The best order of 5 unequal ions in a linear harmonic trap

5 classical particles move on the x axis: 1 of kind A (charge q = 1, trap energy 0.5x²), 2 of kind B (charge q = 1, trap energy 1.5x²), 1 of kind C (charge q = 1, trap energy 2x²) and 1 of kind D (charge q = 4, trap energy 0.5x²). A pair at distance r adds qq′/r. Find the order in the ground state, and enclose its energy E₀.

Bounds, including the cost of other orders, are rounded outwards (lower ones down, upper ones up), and the closest rival's energy down and its slack up. Percentages come from the printed bounds.

Clusters first. Write each trap energy as kx²/2. The k total 12, so Lagrange's identity bounds the trap energy below by Σ_pairs kk′r²/24, and each pair can be minimized alone.
pair | number | energy | best r | minimum
AB | 2 | (1/8)r² + 1/r | 1.587 | 0.9449
AC | 1 | (1/6)r² + 1/r | 1.442 | 1.0400
AD | 1 | (1/24)r² + 4/r | 3.634 | 1.6510
BB | 1 | (3/8)r² + 1/r | 1.101 | 1.3628
BC | 2 | (1/2)r² + 1/r | 1 | 1.5000
BD | 2 | (1/8)r² + 4/r | 2.52 | 2.3811
CD | 1 | (1/6)r² + 4/r | 2.289 | 2.6207
So E₀ ≥ 16.32. The sum of a triple's three such pair energies has the minimum (certified as below) ABB 3.445 (×1), ACB 3.617 (×2), ABD 4.993 (×2), ACD 5.313 (×1), BCB 4.725 (×1), BBD 6.320 (×1), BCD 6.611 (×2). Each pair lies in 3 triples, and dividing the total by 3 gives E₀ ≥ 16.74. The 5 clusters of 4, divided by 3, give 17.24.

In a fixed order each pair energy is convex in x′ − x, so it lies above its tangent at trial positions, a constant force qq′/r². The particles then decouple. With G the net force on one from the others, minimizing kx²/2 − Gx gives E ≥ E_trial − Σ (kx − G)²/(2k) for that whole order. Take ABCBD at −1.75, −0.74, −0.07, 0.6, 2.44. For each later particle, a row gives the distance, the pair energy and the force on that particle.
A₁ | 1.01, 0.9901, 0.9803 | 1.68, 0.5952, 0.3543 | 2.35, 0.4255, 0.1811 | 4.19, 0.9547, 0.2278
B₂ | 0.67, 1.4925, 2.2277 | 1.34, 0.7463, 0.5569 | 3.18, 1.2579, 0.3956
C₃ | 0.67, 1.4925, 2.2277 | 2.51, 1.5936, 0.6349
B₄ | 1.84, 2.1739, 1.1815
particle | G | kx | slack
A₁ | −1.7435 | −1.75 | 2.1×10⁻⁵
B₂ | −2.1999 | −2.22 | 6.7×10⁻⁵
C₃ | −0.2806 | −0.28 | 4.5×10⁻⁸
B₄ | 1.7842 | 1.8 | 4.2×10⁻⁵
D₅ | 2.4398 | 2.44 | 2.0×10⁻⁸
The rows' pair energies sum to 2.9655 + 3.4967 + 3.0861 + 2.1739, and the trap adds 5.8793. The minimum for ABCBD is therefore in [17.6013, 17.6016].

trial for ABCBD | lower | upper | gap/E₀
equal spacing 1 from −1.9, matched to the equilibrium | 6 | 20 | 80%
equilibrium rounded to 0.1 | 17.43 | 17.64 | 1.2%
equilibrium rounded to 0.01 | 17.60138 | 17.60152 | 0.00080%
equilibrium rounded to 0.001 | 17.601454 | 17.601481 | 0.00015%
Measured from the final upper bound, the cluster bounds leave 7.3%, 4.9% and 2.1%.

The closest rival, ABBCD, taken at −1.78, −0.78, −0.12, 0.52, 2.4, has the unbalanced forces −0.001, 0.057, −0.053, 0.01, −0.014, so it can't go below its energy less its slack, 17.753 − 0.002 = 17.751. Certifying all 30 orders (up to reflection) at their equilibria, in interval arithmetic, took 0.05 s. The table has the lowest 14 and the highest two.
rank | order | spacings | E, at least
1 | ABCBD | 1.01, 0.67, 0.67, 1.84 | 17.601477
2 | ABBCD | 1.00, 0.65, 0.64, 1.88 | 17.752
3 | ACBBD | 1.04, 0.63, 0.66, 1.84 | 17.841
4 | BBCAD | 0.68, 0.63, 0.78, 1.71 | 18.87
5 | BCBAD | 0.69, 0.62, 0.77, 1.70 | 18.92
6 | BACBD | 0.61, 0.66, 0.66, 1.84 | 19.24
7 | CBBAD | 0.62, 0.62, 0.77, 1.70 | 19.35
8 | BABCD | 0.61, 0.65, 0.63, 1.88 | 19.43
9 | BCABD | 0.68, 0.60, 0.62, 1.82 | 19.67
10 | BBACD | 0.65, 0.59, 0.60, 1.87 | 19.81
11 | CABBD | 0.57, 0.62, 0.64, 1.83 | 19.95
12 | CBABD | 0.61, 0.60, 0.61, 1.82 | 20.15
13 | ADCBB | 1.28, 1.32, 0.63, 0.67 | 21.76
14 | ADBCB | 1.27, 1.31, 0.62, 0.69 | 21.84
29 | BADBC | 0.54, 0.97, 0.94, 0.58 | 28.25
30 | BBDAC | 0.63, 0.92, 0.95, 0.51 | 28.68
The first equilibrium's energy is at most 17.601478. So 17.601477 ≤ E₀ ≤ 17.601478, and the ground state is ABCBD. Any inequivalent order costs at least 0.15 more, about 0.85% of E₀.